Relaxation of a shock in a biased exclusion process with up to 4 particles a site

A particle hops from a site with a to a neighbour with b at rate u(a)v(b) times 16/17 to the right and 1/17 to the left, where u(1…4) = 1, 1, 2, 3 and v(0…3) = 2, 2, 2, 1. Detailed balance makes minus the generator similar to a symmetric H = Σhᵢ on the infinite chain. Bound Δ, the infimum of its positive spectrum over finite changes to the empty chain, the full chain and the kink that is empty on the left and full on the right.

All bounds are rounded outwards (lower ones down, upper ones up). The percentage width comes from the printed bounds, as does the percentage after “at least”, which is rounded down.

By occupations, minus the generator has these nonzero blocks on one bond:
01 10: [[2,−2], [−32,32]]/17, eigenvalues 0, 2
02 11 20: [[2,−2,0], [−32,34,−2], [0,−32,32]]/17, eigenvalues 0, 26/17, 42/17
03 12 21 30: [[4,−4,0,0], [−32,34,−2,0], [0,−32,34,−2], [0,0,−64,64]]/17, eigenvalues 0, 26/17, 42/17, 4
04 13 22 31 40: [[6,−6,0,0,0], [−16,20,−4,0,0], [0,−32,34,−2,0], [0,0,−64,65,−1], [0,0,0,−96,96]]/17, eigenvalues 0, 1.07, 2.22, 3.89, 5.82
14 23 32 41: [[6,−6,0,0], [−16,20,−4,0], [0,−64,65,−1], [0,0,−96,96]]/17, characteristic polynomial x(289x³ − 3179x² + 10098x − 8088), eigenvalues 0, 1.21, 3.96, 5.83
24 33 42: [[6,−6,0], [−32,34,−2], [0,−96,96]]/17, characteristic polynomial x(289x² − 2312x + 3660), eigenvalues 0, (68 − 2√241)/17, (68 + 2√241)/17
34 43: [[3,−3], [−48,48]]/17, eigenvalues 0, 3
The largest eigenvalue of any block is at most 59/10. The slowest blocks on two bonds are
001 010 100: [[2,−2,0], [−32,34,−2], [0,−32,32]]/17, eigenvalues 0, 26/17, 42/17
002 011 020 101 110 200: [[2,−2,0,0,0,0], [−32,36,−2,−2,0,0], [0,−32,34,0,−2,0], [0,−32,0,34,−2,0], [0,0,−32,−32,66,−2], [0,0,0,0,−32,32]]/17, characteristic polynomial x(x − 2)(289x² − 1156x + 1028)(289x² − 1734x + 2184), eigenvalues 0, (34 − 8√2)/17, (51 − √417)/17, 2, (34 + 8√2)/17, …
3 particles: eigenvalues 0, 1.35, 1.79, 1.94, 2.67, …
4 particles: eigenvalues 0, 0.985, 1.74, 2.01, 2.33, …
5 particles: eigenvalues 0, 1.19, 1.65, 2.16, 2.78, …
6 particles: eigenvalues 0, 1.48, 1.98, 2.41, 2.66, …
7 particles: eigenvalues 0, 1.37, 2.31, 2.50, 3.14, …
8 particles: eigenvalues 0, 0.958, 1.96, 2.76, 3.66, …
9 particles: eigenvalues 0, 1.11, 2.73, 3.56, 4.73, …

Upper bounds. A lone particle or hole has the band w(1 − (8/17)cos k), with w = 2 or 3, so Δ ≤ 18/17. A kink's sector has exactly one zero mode, so by min–max the second level of any truncation is at least Δ. The configurations …0044…, …001344…, …0010344…, …002244…, …0014344… give [[6,−6,0,0,0], [−16,25,−2,−4,−3], [0,−32,41,0,0], [0,−32,0,42,0], [0,−48,0,0,59]]/17, whose lowest level is about 0.0283 and whose second is at most 1.16. A droplet, a few particles in the empty chain or holes in the full one, has no zero mode, so its first level counts. It is taken up to translation, at k = 0. Keeping more and more configurations:
sector of | configurations kept | Δ ≤ | seconds, including any abandoned larger truncations
…0044… | 5, 23, 226 | 1.16, 0.897, 0.86582 | 0.6
…00144… | 7, 29, 272 | 1.25, 1.10, 1.08 | 0.7
…00244… | 8, 32, 290 | 1.76, 1.29, 1.12 | 0.9
…00344… | 7, 29, 272 | 1.78, 1.23, 1.11 | 0.7
…00200… | 3, 5, 9, 15, 31 | 1.58, 1.56, 1.56, 1.56, 1.56 | 0.05
…00300… | 6, 15, 45, 120, 496 | 2.54, 2.44, 2.43, 2.43, 2.43 | 0.9
…00400… | 7, 22, 95, 372 | 3.36, 3.06, 3.00, 2.99 | 1
…004100… | 12, 45, 238 | 3.95, 3.67, 3.63 | 1
…44244… | 3, 5, 9, 15, 31 | 3.29, 3.10, 3.06, 3.06, 3.06 | 0.05
…44144… | 6, 15, 45, 120, 496 | 4.61, 4.31, 4.27, 4.27, 4.27 | 1
…44044… | 7, 22, 95, 372 | 5.32, 5.08, 5.03, 5.02 | 1
…440344… | 12, 45, 238 | 5.43, 5.34, 5.33 | 1

Lower bounds. Let εₘ be the least nonzero level of m consecutive terms with open ends. Terms more than 1 apart commute, so their products are ≥ 0, and ‖h‖ ≤ 5.9. Squaring the block and adding its translates, as Knabe did, then gives Δ ≥ (mεₘ − 5.9)/(m − 1), which no length below makes positive. More flexibly, a semidefinite program makes Σᵢⱼhᵢhⱼ/(m − |i − j|) − γΣhᵢ/m + Y⊗1 − 1⊗Y ≥ 0 on the block, where Y acts on the excited states of m − 1 terms, within each class of strings that they connect. Over all translates Y cancels and only distant products are missing, so H² ≥ γH and Δ ≥ γ.
m | largest matrix | εₘ ≥ | particles in it | unknowns in Y | γ | seconds
2 | 19 | 0.9580 | 8 | 30 | 0.8585 | 0.1
3 | 85 | 0.8962 | 8 | 813 | 0.86499 | 1
4 | 381 | 0.8826 | 8 | – | not run | 0.6

What mattered at m = 3. Each version of that inequality is limited by a worst block state (uncertified), whose products at distance 0, 1, … add up to about the best γ, in units of its energy. With Y = 0 it has 9, 82, 9% of its energy on successive terms, whereas Y forces equal shares.
version | % of its energy in the leading parts of h, by particles n on the bond | products by distance | γ
Y = 0 | n = 4: 79, n = 1: 8, n = 7: 6, n = 6: 3, the rest: 4 | 1.304, −0.587, 0.002 | 0.719
no products beyond distance 1 | n = 4: 79, n = 1: 11, n = 7: 5, n = 5: 2, the rest: 3 | 1.302, −0.442 | 0.8605
full | n = 4: 79, n = 1: 11, n = 7: 5, n = 5: 2, the rest: 3 | 1.298, −0.435, 0.002 | 0.86499

So 0.86499 ≤ Δ ≤ 0.86582, a width of 0.096% of the upper bound. The sector of …0044… therefore has a level at least 18% below the lone particle's and hole's bands.